Raising a lower bound with batches of operators: 6 electrons in 5 orbitals of vinyl chloride with its C2–H6 bond stretched to 1.70 Å

Vinyl chloride (C₂H₃Cl, SMILES C=CCl, with its heavy atoms numbered from the left), with its C2–H6 bond stretched from 1.08 to 1.70 Å. Bond lengths in Å: C1–C2 1.32. We keep 6 electrons in 5 localized RHF/6-31G orbitals, and freeze the other 26. Filled in the mean field: 1 = σ(C2–H6), 2 = p(Cl), 3 = π(C1–C2). Empty: 4 = π*(C1–C2), 5 = σ*(C2–H6).

Let a_p and b_p remove an up and a down electron from orbital p, and E_pq = a_p†a_q + b_p†b_q. Then H = Σ h_pq E_pq + ½ Σ (pq|rs) (E_pq E_rs − δ_qr E_ps) is defined by these rounded integrals, with h_pq = h_qp and (pq|rs) = (qp|rs) = (rs|pq). Any others are set to zero. That can drop small repulsion integrals, apart from their mean field, which we add to h. With that and the rounding, this H is only a model of the active space. Energies are in millihartree.
h11 = −2150, h22 = −1900, h33 = −1991, h44 = −1713, h55 = −1788, h15 = −277, h23 = −96, h24 = 32, h34 = 260
(11|11) = 534, (11|22) = 221, (11|33) = 332, (11|44) = 344, (11|55) = 522, (22|22) = 521, (22|33) = 231, (22|44) = 242, (22|55) = 225, (33|33) = 460, (33|44) = 467, (33|55) = 334, (44|44) = 495, (44|55) = 348, (55|55) = 549
(13|13) = 16, (14|14) = 21, (15|15) = 164, (23|23) = 4, (24|24) = 14, (34|34) = 142, (35|35) = 12, (45|45) = 17
(11|15) = 20, (11|23) = 12, (11|24) = −17, (11|34) = −93, (22|15) = 41, (22|23) = 8, (22|24) = 46, (22|34) = −42, (33|15) = 94, (33|24) = −34, (33|34) = −8, (44|15) = 104, (44|24) = −35, (44|34) = −4, (55|23) = 12, (55|24) = −16, (55|34) = −94
(12|13) = 2, (12|14) = −2, (12|35) = 2, (12|45) = −2, (13|14) = −18, (13|35) = 13, (13|45) = −15, (14|35) = −14, (14|45) = 18, (15|23) = 5, (15|24) = −8, (15|34) = −45, (23|34) = −20, (24|34) = −6, (35|45) = −13

E₀ is the lowest energy of this finite-basis H for 6 electrons with total spin 0. ⟨H⟩ is linear in the moments γ_pq = ⟨E_pq⟩ and Γ(pq|rs) = ⟨E_pq E_rs⟩ − δ_qr γ_ps, the spin-free one- and two-electron reduced density matrices (RDMs). As H is real, we can take the state to be real, with γ_pq = γ_qp and Γ(pq|rs) = Γ(rs|pq) = Γ(qp|sr). Minimizing ⟨H⟩ over all values of the moments that meet a chosen set of necessary conditions is a semidefinite program, and gives a lower bound (the variational 2-RDM method, or bootstrap).

Our operators are the excitations E_pq, the triplet excitations M_pq = √6 b_p†a_q, the singlet pairs S_pq = b_q a_p + b_p a_q, the triplet pairs T_pq = √6 a_q a_p, the hole pairs S† and T†, and c_p = √2 a_p and c†. The square roots only clear fractions. Averaging a state over all directions of its spin leaves γ and Γ unchanged, so we always do so, for trial states too. Then γ and Γ determine the averages of our operators' products, through ⟨a_p†a_q⟩ = γ_pq/2, ⟨a_p†b_r†b_s a_q⟩ = [2Γ(pq|rs) + Γ(ps|rq)]/6 and ⟨a_p†a_r†a_s a_q⟩ = [Γ(pq|rs) − Γ(ps|rq)]/6, and the same with a and b exchanged.

The N-representability conditions that we impose are:
- Sum rules, two for the number of electrons and one for the total spin: Σ γ_pp = 6, Σ_r Γ(pq|rr) = 5γ_pq and Σ_r Γ(pr|rq) = −γ_pq.
- The square O†O has ⟨O†O⟩ ≥ 0 for every real combination O of the operators in a chosen basis, so that their moment matrix ⟨A†B⟩ is positive semidefinite. It has a block for each type of operator, and the constant 1 counts as type E. Complete blocks give the P (S, T), Q (S†, T†) and G (E, M) conditions.

For a cubic operator O, the three-body terms cancel in the anticommutator {O†, O} = O†O + OO†, which we take as its square. So ⟨{O†, O}⟩ ≥ 0 is one more condition on the same moments (Erdahl). Cubic operators in the basis get blocks of their own, with entries ⟨{A†, B}⟩. The blocks Ec and Ma hold the products E_pq c_r (spin 1/2) and M_pq a_r (spin 3/2), and if complete they give the T2 condition. Sc and Ta hold S_pq c_r (spin 1/2) and T_pq a_r (spin 3/2), and give T1. Not all are independent, as S_pq c_r + S_qr c_p + S_rp c_q = 0.

This H is small enough to diagonalize, so we do that first. To make a trial state, we take the main kets of the exact lowest state, and optimize and round their amplitudes. This trial state, which we don't normalize, gives an upper bound. In its kets, pq creates the singlet pair a_p†b_q† + a_q†b_p†, and pp creates a_p†b_p†.
ψ = 500|11 22 33⟩ − 105|11 22 44⟩ − 101|22 33 55⟩ + 23|22 44 55⟩ − 22|13 22 45⟩ − 12|11 23 44⟩ − 6|22 33 44⟩ − 5|11 33 44⟩ − 4|11 22 55⟩ + 4|11 24 33⟩ − 4|15 22 33⟩ − 2|14 25 33⟩ + 2|15 22 44⟩ + 2|15 24 33⟩ + 2|23 44 55⟩ + |15 23 44⟩
Its energy is U ≈ −7539.819, and its correlation energy, counted from its first ket, is 69. The orbitals hold 1.91, 2.00, 1.91, 0.09 and 0.09 electrons. By the gap we mean U minus the lower bound, and by a gain or loss a rise or fall of the lower bound. We also use E₀ to judge our progress and decide when to stop.

We start with every linear and quadratic operator in the basis. The bound is then −7542.681.

For a large molecule, one solve for each operator is too slow, so here we add batches of up to 7. A candidate is an operator or small group that would give its block a negative eigenvalue at the minimizer, and its square is that of the lowest eigenvector. In each round we shortlist up to 80 candidates, by cheap estimates that use ψ. Choices are made before rounding, and ties or very near ties are broken arbitrarily. Gains, losses and computed bounds follow from the rounded gaps, so a very small gain or loss shows as zero. Moments, matrix entries, weights and other diagnostics are each rounded from unrounded values, so they can disagree in the last digits, or show as zero when small. Numbers are computed in floating point unless they are called proved. Proved bounds are rounded outwards, and the windows between them come from the printed numbers, as do percentages. By the minimizer we mean the optimal moments, taken near their analytic centre if they aren't unique.

If a square averages to −v at the minimizer, forcing it up to zero should raise the bound by about kv²/2, where k is its stiffness. A new operator often gains more than that, since it allows other squares too. One extra solve gives the stiffness of every square: 1/k = gᵀ(∇²Φ)⁻¹g, where g is the gradient of that average with respect to the independent moments, and Φ = −μ Σ log det is the interior-point solver's barrier, summed over the blocks and scalar inequalities, at the central path's point with μ = gap/200.

Candidates can overlap, if they push the minimizer the same way. With C_ij = g_iᵀ(∇²Φ)⁻¹g_j, the overlap of two is C_ij/√(C_ii C_jj), and a batch's joint estimate is the maximum of w·v − wᵀCw/2 over weights w ≥ 0. We fill batches in several ways: by violation per operator, by estimate per operator, by whatever adds most to the joint estimate per operator, and by estimate within each of the two most promising blocks, if that gives a full batch that is new. To offset the factors √6, we divide the violations in blocks Ma and Ta by 1.5 before comparing them. We then solve again for each batch and keep the best. The gains of single candidates and pairs are shown only for comparison, and the pairs are mostly those with the lowest and highest overlaps.

The dual solution is a certificate: it writes ⟨H⟩ as the bound plus nonnegative terms, such as weighted squares. A term's slack is its value in ψ, so the slacks add up to the gap and show where the bound, or ψ, falls short. In a tight certificate, an operator's square can therefore have a large weight only if the operator nearly annihilates ψ. A certificate's split into squares isn't unique, so squares that we quote in different places can come from different splits.

Round 1. The gap is 2.862.
The candidates in any of the batches:
add | lowest eigenvector of the enlarged matrix | eigenvalue −v | eigenvector's square in ψ | k | kv²/2 | gain
E13c4, E54c4 | 0.9 E13c4 − 0.4 E54c4 | −0.027 | 0.0013 | 5500 | 2.0 | 1.142
E14c5, E31c1, E41c5, E45c1 | 0.8 E45c1 − 0.5 E41c5 − 0.4 E31c1 − 0.04 E14c5 | −0.039 | 0.0034 | 3500 | 2.7 | 1.677
E31c1, E45c1 | 0.9 E45c1 − 0.4 E31c1 | −0.028 | 0.0010 | 5100 | 2.0 | 1.232
E31c5, E45c5 | 0.9 E31c5 − 0.4 E45c5 | −0.028 | 0.0014 | 6200 | 2.4 | 1.311
E41c5 | E41c5 | −0.0012 | 0.0085 | 15000 | 0.011 | 0.014
M11a5, M31a4 | M11a5 + 0.2 M31a4 | −0.024 | 0.0003 | 7100 | 2.0 | 1.231
S11c4, S13c5 | S13c5 − 0.2 S11c4 | −0.031 | 0.0012 | 3900 | 1.9 | 1.382
S14c5 | S14c5 | −0.0014 | 0.0077 | 14000 | 0.014 | 0.017
S44c1, S45c3 | S45c3 − 0.2 S44c1 | −0.031 | 0.0010 | 3800 | 1.8 | 1.358
S45c1, S55c3 | S45c1 − 0.2 S55c3 | −0.032 | 0.0008 | 4000 | 2.0 | 1.452
Some pairs of them:
one | other | overlap | gain from both
E13c4, E54c4 | S14c5 | −0.34 | 1.220
E31c1, E45c1 | S44c1, S45c3 | 0.95 | 1.362
E31c5, E45c5 | S11c4, S13c5 | 0.89 | 1.407
S44c1, S45c3 | S45c1, S55c3 | 0.94 | 1.453
The batches:
filled by | candidates | sum of estimates | joint estimate | gain
most violated | S45c1, S55c3; S44c1, S45c3; S11c4, S13c5; S14c5 | 5.714 | 2.7 | 1.801
highest estimates | E31c5, E45c5; M11a5, M31a4; S45c1, S55c3; S14c5 | 6.414 | 2.8 | 1.682
best joint estimate | E31c5, E45c5; E14c5, E31c1, E41c5, E45c1; S14c5 | 5.114 | 3.0 | 1.860
block Ec only | E31c5, E45c5; E13c4, E54c4; E31c1, E45c1; E41c5 | 6.411 | 2.6 | 1.745
We keep E14c5, E31c1, E31c5, E41c5, E45c1, E45c5 and S14c5. The new certificate has E14c5 in the square of E41c5 − 0.35 E31c5 + 0.25 E31c1 − 0.21 E45c1 + 0.03 E14c5 + …, with weight 51, and its cross terms with E14c5 supply 5.8 of the coefficient 21 of Γ(14|14) in ⟨H⟩.

Round 2. The gap is 1.002.
Terms with most slack, taking at most one from each block: the square of E34 + 0.28 E24 − 0.26 E55 + 0.37 + … with weight 193 has 0.20; the square of E45c1 + 0.91 E31c5 − 0.44 E45c5 − 0.38 E31c1 + … with weight 44 has 0.10.
The candidates in any of the batches:
add | eigenvector | −v | in ψ | k | kv²/2 | gain
E13c5 | 0.9 E31c5 − 0.4 E45c5 + 0.3 E45c1 − 0.09 E13c5 + … | −0.0022 | 0.0018 | 31000 | 0.075 | 0.123
E15c3 | 0.7 E31c5 + 0.6 E45c1 − 0.3 E45c5 + 0.04 E15c3 + … | −0.00041 | 0.0012 | 500000 | 0.042 | 0.034
E15c4 | 0.8 E45c1 + 0.5 E31c5 − 0.3 E31c1 − 0.018 E15c4 + … | −0.00079 | 0.00091 | 130000 | 0.041 | 0.059
E43c4 | 0.9 E41c5 − 0.2 E31c5 + 0.2 E31c1 − 0.05 E43c4 + … | −0.00029 | 0.0013 | 370000 | 0.016 | 0.018
E44c3 | 0.6 E41c5 − 0.5 E45c1 − 0.5 E31c5 + 0.02 E44c3 + … | −0.00013 | 0.0012 | 690000 | 0.006 | 0.010
E44c4 | 0.7 E31c5 + 0.6 E45c1 − 0.3 E45c5 + 0.07 E44c4 + … | −0.00045 | 0.0013 | 590000 | 0.060 | 0.039
E51c4 | 0.7 E45c1 + 0.6 E41c5 + 0.3 E31c5 + 0.08 E51c4 + … | −0.0017 | 0.0014 | 56000 | 0.081 | 0.117
E53c1 | 0.7 E31c5 + 0.6 E45c1 − 0.3 E45c5 − 0.012 E53c1 + … | −0.00044 | 0.0014 | 410000 | 0.040 | 0.035
E54c1 | 0.8 E45c1 − 0.4 E31c1 + 0.3 E31c5 − 0.09 E54c1 + … | −0.0023 | 0.0019 | 28000 | 0.074 | 0.117
M13a4, M31a4 | M13a4 + 0.1 M31a4 | −0.0030 | 0.0028 | 5500 | 0.025 | 0.026
M13a5, M31a5 | M31a5 + 0.1 M13a5 | −0.0059 | 0.0027 | 3400 | 0.059 | 0.071
M41a4, M43a5, M44a5 | 0.7 M41a4 + 0.7 M44a5 − 0.2 M43a5 | −0.0047 | 0.0011 | 3800 | 0.042 | 0.057
S11c4, S33c4 | S33c4 − 0.1 S11c4 − 0.05 S14c5 | −0.0061 | 0.0053 | 1900 | 0.035 | 0.048
S34c5, S55c1 | 0.8 S55c1 + 0.6 S34c5 | −0.0043 | 0.00037 | 7000 | 0.065 | 0.062
S44c1, S55c1 | S55c1 − 0.1 S44c1 | −0.0078 | 0.0037 | 2200 | 0.067 | 0.071
S55c3 | S14c5 + 0.09 S55c3 | −0.00074 | 0.00076 | 10000 | 0.003 | 0.003
Some pairs of them:
one | other | overlap | gain from both
E15c3 | E53c1 | 0.90 | 0.092
E53c1 | S34c5, S55c1 | 0.00 | 0.087
M13a4, M31a4 | S55c3 | −0.62 | 0.076
M13a5, M31a5 | S11c4, S33c4 | 0.93 | 0.071
The batches:
filled by | candidates | sum of estimates | joint estimate | gain
most violated | S44c1, S55c1; S11c4, S33c4; E54c1; E13c5; E51c4 | 0.332 | 0.10 | 0.197
highest estimates | E51c4; E13c5; E54c1; E44c4; E15c3; E15c4; E53c1 | 0.413 | 0.10 | 0.220
best joint estimate | E51c4; S34c5, S55c1; E44c3; S55c3; E15c4; E43c4 | 0.212 | 0.25 | 0.242
block Ma only | M13a5, M31a5; M41a4, M43a5, M44a5; M13a4, M31a4 | 0.126 | 0.084 | 0.137
We keep E15c4, E43c4, E44c3, E51c4, S34c5, S55c1 and S55c3.

Round 3. The gap is 0.760.
The candidates in any of the batches:
add | eigenvector | −v | in ψ | k | kv²/2 | gain
E13c5 | 0.6 E45c1 + 0.6 E31c5 − 0.3 E45c5 − 0.04 E13c5 + … | −0.00042 | 0.00073 | 330000 | 0.029 | 0.034
E15c3 | 0.7 E45c1 + 0.5 E31c5 − 0.3 E31c1 + 0.016 E15c3 + … | −0.000074 | 0.00071 | 1400000 | 0.004 | 0.007
E21c1 | 0.9 E41c5 + 0.4 E45c1 − 0.08 E45c5 − 0.07 E21c1 + … | −0.00036 | 0.00061 | 300000 | 0.019 | 0.026
E25c5 | E41c5 + 0.3 E45c1 − 0.08 E43c4 + 0.014 E25c5 + … | −0.00035 | 0.00062 | 260000 | 0.016 | 0.023
E35c5 | 0.8 E45c1 + 0.4 E31c5 − 0.3 E31c1 + 0.009 E35c5 + … | −0.000067 | 0.00072 | 820000 | 0.002 | 0.006
E44c4 | 0.8 E45c1 + 0.5 E31c5 − 0.3 E31c1 + 0.03 E44c4 + … | −0.00010 | 0.00077 | 1700000 | 0.009 | 0.009
E54c1 | 0.7 E41c5 + 0.4 E43c4 − 0.3 E45c1 + 0.1 E54c1 + … | −0.00074 | 0.00087 | 35000 | 0.010 | 0.017
E55c4 | 0.8 E45c1 + 0.5 E31c5 − 0.3 E31c1 − 0.016 E55c4 + … | −0.000078 | 0.00079 | 1300000 | 0.004 | 0.007
M31a5, M41a5, M51a4, M53a5 | 0.6 M41a5 + 0.6 M31a5 − 0.5 M53a5 + 0.2 M51a4 | −0.0025 | 0.00084 | 6400 | 0.020 | 0.034
M41a4, M43a5, M44a5 | 0.7 M44a5 + 0.7 M41a4 − 0.2 M43a5 | −0.0027 | 0.0011 | 5900 | 0.022 | 0.025
M43a5, M44a5, M51a5 | 0.7 M51a5 − 0.7 M44a5 + 0.1 M43a5 | −0.0031 | 0.00061 | 6700 | 0.032 | 0.036
S11c4, S13c5 | 0.8 S14c5 − 0.6 S13c5 + 0.1 S11c4 + 0.05 S55c3 | −0.0017 | 0.00066 | 16000 | 0.023 | 0.038
S11c5, S33c5 | 0.7 S11c5 + 0.7 S55c1 + 0.3 S34c5 − 0.06 S33c5 | −0.0021 | 0.00047 | 7900 | 0.017 | 0.029
S14c3, S34c1, S44c1, S45c3 | 0.6 S45c3 + 0.5 S14c3 + 0.5 S55c1 − 0.3 S34c1 + … | −0.0047 | 0.0025 | 2400 | 0.027 | 0.059
S35c1 | 0.9 S14c5 + 0.4 S35c1 + 0.09 S55c3 | −0.0010 | 0.0011 | 30000 | 0.015 | 0.020
S35c4 | 0.6 S35c4 − 0.6 S34c5 − 0.4 S55c1 | −0.0016 | 0.00065 | 8200 | 0.010 | 0.018
S45c3 | 0.8 S34c5 + 0.4 S55c1 + 0.4 S45c3 | −0.00077 | 0.00022 | 38000 | 0.011 | 0.018
Some pairs of them:
one | other | overlap | gain from both
E21c1 | E25c5 | 0.99 | 0.040
E35c5 | S45c3 | −0.37 | 0.025
E44c4 | M41a4, M43a5, M44a5 | 0.19 | 0.032
S35c4 | S45c3 | 0.98 | 0.018
The batches:
filled by | candidates | sum of estimates | joint estimate | gain
most violated | S35c4; S14c3, S34c1, S44c1, S45c3; S11c5, S33c5 | 0.054 | 0.035 | 0.098
highest estimates | E13c5; E21c1; E25c5; S35c1; S45c3; S11c4, S13c5 | 0.113 | 0.078 | 0.139
best joint estimate | E13c5; E21c1; S45c3; M41a4, M43a5, M44a5; E35c5 | 0.083 | 0.10 | 0.107
block Ec only | E13c5; E21c1; E25c5; E54c1; E44c4; E15c3; E55c4 | 0.091 | 0.062 | 0.107
block Ma only | M43a5, M44a5, M51a5; M31a5, M41a5, M51a4, M53a5 | 0.052 | 0.052 | 0.072
We keep E13c5, E21c1, E25c5, S11c4, S13c5, S35c1 and S45c3.

Round 4. The gap is 0.621.
Terms with most slack: the square of E34 − 0.49 E15 + 0.27 E24 + 0.38 + … with weight 163 has 0.16; the square of E45c1 + 0.76 E41c5 + 0.39 E31c5 − 0.29 E21c1 + … with weight 92 has 0.08; the square of S45 − 0.09 S13 + 0.05 S14 − 0.03 S35 + … with weight 17 has 0.05.
The candidates in any of the batches:
add | eigenvector | −v | in ψ | k | kv²/2 | gain
E54c1, E54c5 | 0.8 E43c4 + 0.4 E44c3 + 0.3 E41c5 + 0.2 E51c4 + … | −0.00055 | 0.0010 | 95000 | 0.014 | 0.021
M11a4, M13a5, M41a5, M51a4 | 0.7 M41a5 − 0.7 M11a4 + 0.1 M13a5 + 0.07 M51a4 | −0.0018 | 0.00045 | 8200 | 0.013 | 0.013
M41a4, M43a5, M44a5 | 0.7 M44a5 + 0.7 M41a4 − 0.2 M43a5 | −0.0028 | 0.0010 | 5800 | 0.023 | 0.024
S11c2 | 0.9 S14c5 − 0.4 S13c5 + 0.1 S35c1 + 0.007 S11c2 + … | −0.00031 | 0.00040 | 330000 | 0.016 | 0.016
S11c5 | 0.9 S55c1 + 0.4 S11c5 − 0.2 S45c3 + … | −0.00077 | 0.00034 | 25000 | 0.007 | 0.007
S12c5 | 0.7 S14c5 − 0.6 S13c5 + 0.3 S12c5 − 0.2 S35c1 + … | −0.00046 | 0.00041 | 46000 | 0.005 | 0.008
S13c2 | 0.9 S34c5 + 0.4 S45c3 + 0.4 S55c1 + 0.007 S13c2 | −0.00016 | 0.00012 | 350000 | 0.004 | 0.004
S14c2, S14c3, S34c1, S44c1 | 0.6 S14c3 + 0.5 S45c3 − 0.4 S34c1 − 0.4 S34c5 + … | −0.0046 | 0.0019 | 2500 | 0.026 | 0.034
S14c3, S44c1 | 0.6 S45c3 − 0.6 S34c5 + 0.4 S14c3 − 0.2 S44c1 + … | −0.0018 | 0.0024 | 7300 | 0.012 | 0.021
S15c4 | 0.8 S14c5 − 0.3 S13c5 + 0.3 S15c4 + 0.2 S35c1 + … | −0.00010 | 0.00019 | 340000 | 0.002 | 0.004
S25c1 | 0.7 S13c5 − 0.5 S14c5 + 0.5 S35c1 + 0.3 S25c1 + … | −0.00047 | 0.00042 | 96000 | 0.011 | 0.011
S44c2, S44c3 | 0.7 S44c3 − 0.5 S35c1 − 0.5 S13c5 + 0.1 S14c5 + … | −0.0016 | 0.00065 | 8500 | 0.011 | 0.012
S55c2 | 0.9 S14c5 − 0.4 S13c5 + 0.1 S35c1 − 0.03 S55c2 + … | −0.00031 | 0.00039 | 310000 | 0.015 | 0.016
Some pairs of them:
one | other | overlap | gain from both
M41a4, M43a5, M44a5 | S11c5 | 0.26 | 0.029
M41a4, M43a5, M44a5 | S14c2, S14c3, S34c1, S44c1 | 0.96 | 0.034
S11c2 | S55c2 | 0.98 | 0.016
S15c4 | S25c1 | −0.28 | 0.019
The batches:
filled by | candidates | sum of estimates | joint estimate | gain
most violated | S14c2, S14c3, S34c1, S44c1; S44c2, S44c3; S11c5 | 0.044 | 0.035 | 0.053
highest estimates | S11c2; S55c2; S25c1; M41a4, M43a5, M44a5; S11c5 | 0.072 | 0.055 | 0.073
best joint estimate | S11c2; S25c1; S11c5; E54c1, E54c5; S13c2; S15c4 | 0.054 | 0.062 | 0.092
block Sc only | S11c2; S55c2; S25c1; S11c5; S14c3, S44c1; S12c5 | 0.066 | 0.050 | 0.105
block Ma only | M41a4, M43a5, M44a5; M11a4, M13a5, M41a5, M51a4 | 0.036 | 0.031 | 0.031
We keep S11c2, S11c5, S12c5, S14c3, S25c1, S44c1 and S55c2.

Round 5. The gap is 0.516.
The candidates in any of the batches:
add | eigenvector | −v | in ψ | k | kv²/2 | gain
M23a5, M31a2, M31a3 | M31a3 − 0.1 M31a2 + 0.024 M23a5 | −0.00061 | 0.00018 | 53000 | 0.010 | 0.010
S12c3, S45c2 | 0.7 S34c5 − 0.4 S45c3 − 0.3 S55c1 − 0.3 S14c3 + … | −0.00093 | 0.00047 | 64000 | 0.028 | 0.037
S13c2 | 0.9 S34c5 − 0.2 S45c3 − 0.2 S14c3 + 0.011 S13c2 + … | −0.00041 | 0.00071 | 240000 | 0.020 | 0.018
S15c4 | 0.6 S15c4 + 0.6 S35c1 + 0.3 S14c5 + 0.3 S55c2 + … | −0.00041 | 0.00022 | 130000 | 0.011 | 0.023
S23c1 | 0.8 S34c5 − 0.5 S45c3 − 0.3 S14c3 − 0.017 S23c1 + … | −0.0011 | 0.00043 | 84000 | 0.051 | 0.044
S24c5 | 0.7 S55c1 − 0.6 S34c5 + 0.2 S11c5 + 0.2 S24c5 + … | −0.00043 | 0.00069 | 28000 | 0.003 | 0.008
S25c4 | 0.9 S34c5 + 0.4 S55c1 − 0.2 S45c3 − 0.2 S25c4 + … | −0.00028 | 0.00066 | 150000 | 0.006 | 0.011
S33c1 | 0.9 S55c1 + 0.3 S34c5 + 0.2 S11c5 − 0.008 S33c1 + … | −0.00020 | 0.00013 | 130000 | 0.003 | 0.006
S45c1 | 0.7 S45c1 − 0.6 S35c1 − 0.3 S55c2 − 0.2 S55c3 + … | −0.00057 | 0.00019 | 79000 | 0.013 | 0.023
S55c4 | 0.8 S13c5 + 0.4 S35c1 − 0.2 S14c5 + 0.005 S55c4 + … | −0.000070 | 0.00012 | 1200000 | 0.003 | 0.007
Some pairs of them:
one | other | overlap | gain from both
S12c3, S45c2 | S23c1 | 0.80 | 0.050
S15c4 | S45c1 | 0.87 | 0.023
S23c1 | S33c1 | −0.22 | 0.052
The batches:
filled by | candidates | sum of estimates | joint estimate | gain
most violated | S23c1; S45c1; S12c3, S45c2; S24c5; S15c4; S13c2 | 0.126 | 0.065 | 0.077
highest estimates | S23c1; S13c2; S12c3, S45c2; S45c1; S15c4; S25c4 | 0.129 | 0.068 | 0.077
best joint estimate | S23c1; S15c4; S33c1; M23a5, M31a2, M31a3; S55c4 | 0.078 | 0.087 | 0.089
We keep M23a5, M31a2, M31a3, S15c4, S23c1, S33c1 and S55c4.

Round 6. The gap is 0.427.
Terms with most slack: the square of E15 − 0.93 E34 + 0.46 E23 − 0.86 + … with weight 76 has 0.12; the square of S13† + 0.85 S12† − 0.23 S25† − 0.09 S45† + … with weight 46 has 0.10.
The candidates in any of the batches:
add | eigenvector | −v | in ψ | k | kv²/2 | gain
M11a5, M33a5, M41a4, M43a5 | 0.6 M11a5 + 0.6 M33a5 − 0.4 M41a4 + 0.3 M31a3 + … | −0.00045 | 0.00027 | 50000 | 0.005 | 0.011
M32a5, M51a5 | M31a3 − 0.1 M31a2 − 0.08 M51a5 + 0.07 M32a5 + … | −0.00019 | 0.00038 | 100000 | 0.002 | 0.004
M41a3 | M31a3 − 0.1 M31a2 − 0.004 M41a3 + … | −0.00010 | 0.00025 | 110000 | 0.001 | 0.002
M43a5 | M31a3 − 0.1 M31a2 + 0.017 M43a5 + … | −0.00014 | 0.00033 | 130000 | 0.001 | 0.003
S11c3 | 0.8 S55c2 + 0.4 S15c4 − 0.3 S13c5 + 0.019 S11c3 + … | −0.00063 | 0.00050 | 27000 | 0.005 | 0.006
S11c3, S33c2 | 0.8 S55c2 + 0.4 S15c4 − 0.2 S14c5 − 0.2 S13c5 + … | −0.0010 | 0.00029 | 23000 | 0.012 | 0.011
S12c3 | S34c5 + 0.3 S55c1 + 0.1 S44c1 − 0.004 S12c3 + … | −0.000043 | 0.00015 | 1200000 | 0.001 | 0.002
S12c4 | 0.9 S34c5 − 0.2 S55c1 − 0.2 S14c3 − 0.024 S12c4 + … | −0.000094 | 0.00032 | 720000 | 0.003 | 0.005
S13c4 | 0.7 S34c5 − 0.4 S14c3 − 0.4 S45c3 − 0.2 S13c4 + … | −0.00034 | 0.00040 | 33000 | 0.002 | 0.006
S14c2 | 0.6 S55c1 + 0.4 S11c5 + 0.4 S14c3 − 0.04 S14c2 + … | −0.00016 | 0.00039 | 110000 | 0.001 | 0.003
S14c2, S34c1 | 0.6 S14c3 − 0.6 S34c5 + 0.4 S45c3 − 0.4 S34c1 + … | −0.0010 | 0.0010 | 9200 | 0.005 | 0.012
S23c4 | 0.8 S15c4 − 0.4 S14c5 + 0.3 S55c2 + 0.2 S23c4 + … | −0.00024 | 0.00094 | 15000 | <0.001 | 0.002
S33c5 | 0.7 S34c5 − 0.4 S45c3 − 0.4 S14c3 − 0.05 S33c5 + … | −0.00046 | 0.00039 | 16000 | 0.002 | 0.005
S33c5, S44c5 | 0.8 S34c5 − 0.4 S45c3 − 0.4 S14c3 + 0.2 S44c1 + … | −0.00091 | 0.00082 | 15000 | 0.006 | 0.021
S44c3 | 0.6 S15c4 + 0.5 S35c1 + 0.5 S55c2 − 0.2 S44c3 + … | −0.00025 | 0.00048 | 68000 | 0.002 | 0.005
S44c5 | 0.8 S34c5 − 0.4 S11c5 − 0.3 S55c1 − 0.008 S44c5 + … | −0.00023 | 0.00039 | 58000 | 0.002 | 0.004
Some pairs of them:
one | other | overlap | gain from both
M11a5, M33a5, M41a4, M43a5 | S44c5 | −0.64 | 0.021
M32a5, M51a5 | M43a5 | 0.95 | 0.007
M41a3 | S23c4 | −0.10 | 0.003
S13c4 | S33c5 | 0.99 | 0.009
The batches:
filled by | candidates | sum of estimates | joint estimate | gain
most violated | S11c3; S14c2, S34c1; S33c5; S13c4; S44c3; S23c4 | 0.016 | 0.008 | 0.030
highest estimates | S11c3, S33c2; S12c4; S33c5, S44c5; S44c3; S13c4 | 0.025 | 0.017 | 0.042
best joint estimate | S11c3, S33c2; S44c5; S33c5; M43a5; S12c3; S14c2 | 0.019 | 0.024 | 0.036
block Ma only | M11a5, M33a5, M41a4, M43a5; M32a5, M51a5; M41a3 | 0.008 | 0.007 | 0.027
We keep S11c3, S12c4, S13c4, S33c2, S33c5, S44c3 and S44c5.

Round 7. The gap is 0.385.
The candidates in any of the batches:
add | eigenvector | −v | in ψ | k | kv²/2 | gain
E54c1 | 0.7 E41c5 − 0.5 E45c1 + 0.3 E31c1 + 0.05 E54c1 + … | −0.00011 | 0.00029 | 89000 | 0.001 | 0.002
M11a2, M13a5, M31a5, M32a3 | 0.8 M31a5 + 0.4 M32a3 − 0.4 M11a2 + 0.05 M13a5 | −0.0011 | 0.00034 | 5200 | 0.003 | 0.003
M41a4 | M31a3 − 0.1 M31a2 + 0.07 M41a4 + … | −0.00010 | 0.00026 | 92000 | <0.001 | 0.001
M43a5 | M31a3 − 0.1 M31a2 + 0.015 M43a5 + … | −0.00011 | 0.00028 | 93000 | 0.001 | 0.001
M51a5 | M31a3 − 0.1 M31a2 − 0.07 M51a5 + … | −0.00010 | 0.00028 | 83000 | <0.001 | 0.000
S12c3 | 0.9 S34c5 − 0.3 S11c5 − 0.2 S13c4 − 0.005 S12c3 + … | −0.000050 | 0.00020 | 750000 | 0.001 | 0.003
S13c2 | 0.9 S34c5 − 0.3 S11c5 − 0.2 S13c4 + 0.005 S13c2 + … | −0.000050 | 0.00020 | 750000 | 0.001 | 0.003
S13c2, S14c2, S45c2 | 0.7 S45c2 + 0.5 S55c1 − 0.2 S34c5 + 0.2 S45c3 + … | −0.00083 | 0.0031 | 5000 | 0.002 | 0.012
S13c2, S45c2 | 0.7 S45c2 + 0.6 S55c1 − 0.2 S34c5 + 0.2 S45c3 + … | −0.00069 | 0.0029 | 4300 | 0.001 | 0.005
S22c3 | S44c3 − 0.1 S14c5 − 0.06 S55c3 + 0.012 S22c3 + … | −0.00077 | 0.00018 | 25000 | 0.007 | 0.015
S22c3, S44c2 | 0.7 S44c3 + 0.6 S44c2 − 0.3 S14c5 + 0.1 S33c2 + … | −0.0018 | 0.00031 | 8900 | 0.014 | 0.026
S23c4 | 0.6 S15c4 + 0.5 S55c2 + 0.3 S35c1 + 0.1 S23c4 + … | −0.00010 | 0.00036 | 50000 | <0.001 | 0.001
S24c3 | 0.7 S14c5 − 0.5 S55c2 − 0.4 S15c4 + 0.2 S24c3 + … | −0.00016 | 0.00047 | 72000 | 0.001 | 0.002
S25c4 | 0.8 S55c1 + 0.6 S34c5 − 0.1 S25c4 − 0.05 S13c4 + … | −0.00010 | 0.00021 | 120000 | 0.001 | 0.003
S35c2 | 0.8 S55c1 + 0.6 S34c5 − 0.2 S45c3 + 0.018 S35c2 + … | −0.000045 | 0.00010 | 950000 | 0.001 | 0.003
S44c2 | 0.6 S14c5 − 0.5 S55c2 + 0.4 S44c3 − 0.3 S44c2 + … | −0.00022 | 0.00026 | 27000 | 0.001 | 0.002
Some pairs of them:
one | other | overlap | gain from both
M11a2, M13a5, M31a5, M32a3 | M41a4 | −0.18 | 0.005
M41a4 | M43a5 | 1.00 | 0.001
S12c3 | S13c2 | 1.00 | 0.003
S13c2, S14c2, S45c2 | S22c3 | −0.03 | 0.025
The batches:
filled by | candidates | sum of estimates | joint estimate | gain
most violated | S22c3, S44c2; S13c2, S45c2; S24c3; E54c1; S23c4 | 0.017 | 0.015 | 0.038
highest estimates | S22c3; S35c2; S12c3; S13c2; S24c3; S44c2; M43a5 | 0.013 | 0.009 | 0.034
best joint estimate | S22c3; S35c2; S13c2, S14c2, S45c2; S44c2; S12c3 | 0.012 | 0.011 | 0.038
block Sc only | S22c3; S35c2; S12c3; S13c2; S24c3; S44c2; S25c4 | 0.013 | 0.009 | 0.037
block Ma only | M11a2, M13a5, M31a5, M32a3; M43a5; M41a4; M51a5 | 0.004 | 0.004 | 0.005
We keep S12c3, S13c2, S14c2, S22c3, S35c2, S44c2 and S45c2.

With 49 operators added, the bound is −7540.166 and the gap is 0.347. We stop here, because none of the batches that we try next would close even a twentieth of the gap.

To judge what completing one block would gain, we can add up kv²/2 over the negative eigenvectors that it would have at the last minimizer:
block | lowest eigenvalue | Σ kv²/2 | gain
Ec | −0.0022 | 0.39 | 0.236
Ma | −0.00054 | 0.022 | 0.036
Sc | −0.00031 | 0.008 | 0.017
Ta | 0 | 0 | 0.000
Completing every cubic block would leave a gap of 0.109.

The sum-of-squares certificate for the conditions that we chose, rounded to rational numbers and verified in exact arithmetic, proves E₀ ≥ −7540.167. These are some of its main squares:
weight | operator | slack
219 | S13c2 + S12c3 + S23c1 + … | <0.0001
83 | S14c5 + 0.48 S15c4 − 0.31 S13c5 − 0.29 S44c3 + … | 0.012
74 | S13c5 + 0.92 S35c1 + 0.23 S25c1 − 0.14 S12c5 + … | 0.012
28 | S14c3 + 0.79 S13c4 − 0.46 S45c2 + 0.31 S11c5 + … | 0.038
28 | S44c2 + 0.55 S44c3 + 0.22 S33c2 + 0.13 S15c4 + … | 0.016
21 | S15c4 + 0.85 S55c2 + 0.52 S35c1 + 0.21 S55c3 + … | 0.007
Since S14c3 takes an electron from the nearly empty π*(C1–C2), and its adjoint puts an electron into the nearly full σ(C2–H6), both nearly annihilate ψ, and its square averages to only 0.010 there.
To see why S44c2 and S33c2 go together, note that S44c2|11 22 44⟩ = S33c2|11 22 33⟩. These kets have amplitudes −105 and 500 in ψ, so they cancel in S44c2 + 0.21 S33c2. Its square averages to 0.0057 in ψ, against 0.34 for S44c2 alone.
Since S15c4 takes an electron from the nearly empty σ*(C2–H6), and its adjoint puts an electron into the nearly full σ(C2–H6), both nearly annihilate ψ, and its square averages to only 0.0082 there.

With the trial state, we have proved −7540.167 ≤ E₀ ≤ −7539.819, a window of 0.348, or 0.50% of ψ's correlation energy. Our earlier diagonalization gave E₀ ≈ −7539.873, so the lower bound is off by 0.294 and the upper by 0.054.